Sturmian bounds for Li₅H¹⁵⁺ as a pentagonal pyramid

Nuclei 1–5 (charge 3) are at height z = 0, 1.275 from the z axis, at azimuths 0°, 72°, …, 288°; nucleus 6 (charge 1) is at (0,0,1.2). They are held fixed. An electron in ℝ³, at distances r₁, …, r₆ from them, has H = −½Δ − 3/r₁ − … − 3/r₅ − 1/r₆ in atomic units. We enclose its ground energy E.

Bounds are rounded outwards (lower ones down, upper ones up), and the ratios Mv/v up for E's lower bound and down for its upper one. Gaps and percentages of −E come from the printed bounds.

The point group C₅v makes the sites within {1–5} equivalent. The table gives the distances Rᵢⱼ, the potential of the other charges Zⱼ, and ⟨H⟩ (rounded up) in each nucleus's own 1s orbital. Distances, overlaps and matrices are shown rounded, but used unrounded.
site | to 1 | to 2 | to 3 | to 4 | to 5 | to 6 | Σ Zⱼ/Rᵢⱼ | 1s energy
1 | 0 | 1.50 | 2.43 | 2.43 | 1.50 | 1.75 | 7.05 | −11.5
6 | 1.75 | 1.75 | 1.75 | 1.75 | 1.75 | 0 | 8.57 | −8.35
Site 1 gives E ≤ −11.5, and merging all 16 units of charge gives E ≥ −128.

In the inner product of −½Δ + k²/2, k/rᵢ = Σₙ Pᵢₙ/n, where Pᵢₙ projects on the n² Sturmians of shell n about site i (hydrogen orbitals, all with exponent k). So H ≥ −k²/2 exactly when K = Σ ZᵢPᵢₙ/n is at most k (Birman–Schwinger). Past shell N, replacing 1/n by 1/(N+1) raises K and gives a lower bound on E, while replacing it by 0 gives an upper bound. As Σₙ Pᵢₙ = 1, either leaves a finite matrix.

For N = 1, K ≤ 8 + ½Σ ZᵢPᵢ₁, and that sum's nonzero eigenvalues are those of Mᵢⱼ = S(Rᵢⱼ)Zⱼ, with the overlap S(R) = (1+kR)e^(−kR). For a positive v, the top one lies between the least and greatest (Mv)ᵢ/vᵢ (Collatz–Wielandt). At k = 9.6, S(1.50) = 8.7×10⁻⁶ and the rest are under 0.0005. With v = 1 the greatest ratio is 3.001. So K ≤ 8 + 3.001/2 ≤ 9.6, and E ≥ −46.08.
For the upper bound, K ≥ Σ ZᵢPᵢ₁. At k = 3.2, S(1.50) = 0.048, S(1.75) = 0.024 and S(2.43) = 0.0037. With v = 1 on {1–5} alone the least ratio is 3.309. So K reaches 3.309 ≥ 3.2, and E ≤ −5.12.

More shells, with k tuned, give these bounds in interval arithmetic. Only functions invariant under C₅v are needed, as the ground state is positive.
N | functions | tail 16/(N+1) | lower | upper | gap/(−E) | time
1 | 2 | 8 | −45.2 | −5.3 | 324% | 10 ms
2 | 7 | 16/3 | −26.9 | −6.2 | 168% | 10 ms
3 | 16 | 4 | −19.6 | −8.0 | 94% | 9 ms
4 | 30 | 16/5 | −15.9 | −9.7 | 50% | 9 ms
6 | 78 | 16/7 | −13.2 | −11.5 | 14% | 20 ms
8 | 162 | 16/9 | −12.65 | −12.01 | 5.2% | 50 ms
12 | 473 | 16/13 | −12.43 | −12.24 | 1.5% | 0.3 s
16 | 1040 | 16/17 | −12.384 | −12.301 | 0.67% | 1.6 s
20 | 1940 | 16/21 | −12.369 | −12.322 | 0.38% | 8.6 s
From N = 12 to 20 the gap falls like N^−2.7. The upper bound passes site 1's −11.5 by N = 8. An uncertified Ritz calculation in 339 Gaussians gives −12.350.

A cut only misprices the weight beyond it. Here, uncertified, are the N = 20 trial state's weights ⟨Pᵢₙ⟩ in percent, the Gaussians' ⟨1/rᵢ⟩ = −∂E/∂Zᵢ, and the same derivative of the N = 2 lower bound.
site | n=1 | 2 | 3 | 4 | 5 | 6 | 7 | n>7 | ⟨1/rᵢ⟩ | at N=2
1 | 12.8 | 7.8 | 9.0 | 14.1 | 17.3 | 12.9 | 8.5 | 17.6 | 0.978 | 3.42
6 | 0.4 | 2.7 | 10.7 | 23.7 | 27.5 | 15.2 | 4.8 | 15.0 | 0.651 | 2.44
So ⟨−½Δ⟩ ≈ −12.35 + 15×0.978 + 0.651 ≈ 3.0. Cutting only some sites from 12 shells to 2 drops the lower bound from −12.43 to −25.19 for {1–5} (104% of −E) and −12.89 for {6} (3.7%).

Changing the charge of {1–5}, at N = 12:
charge | E
0.75 | [−2.8786, −2.8765]
1.5 | [−5.737, −5.725]
2.25 | [−8.900, −8.850]
3 | [−12.43, −12.24]
3.75 | [−16.52, −15.95]
4.5 | [−21.4, −20.0]
E is concave in it, with slope −5⟨1/r₁⟩. So the chords from 3 to 2.25 and 3.75 prove 0.89 ≤ ⟨1/r₁⟩ ≤ 1.15.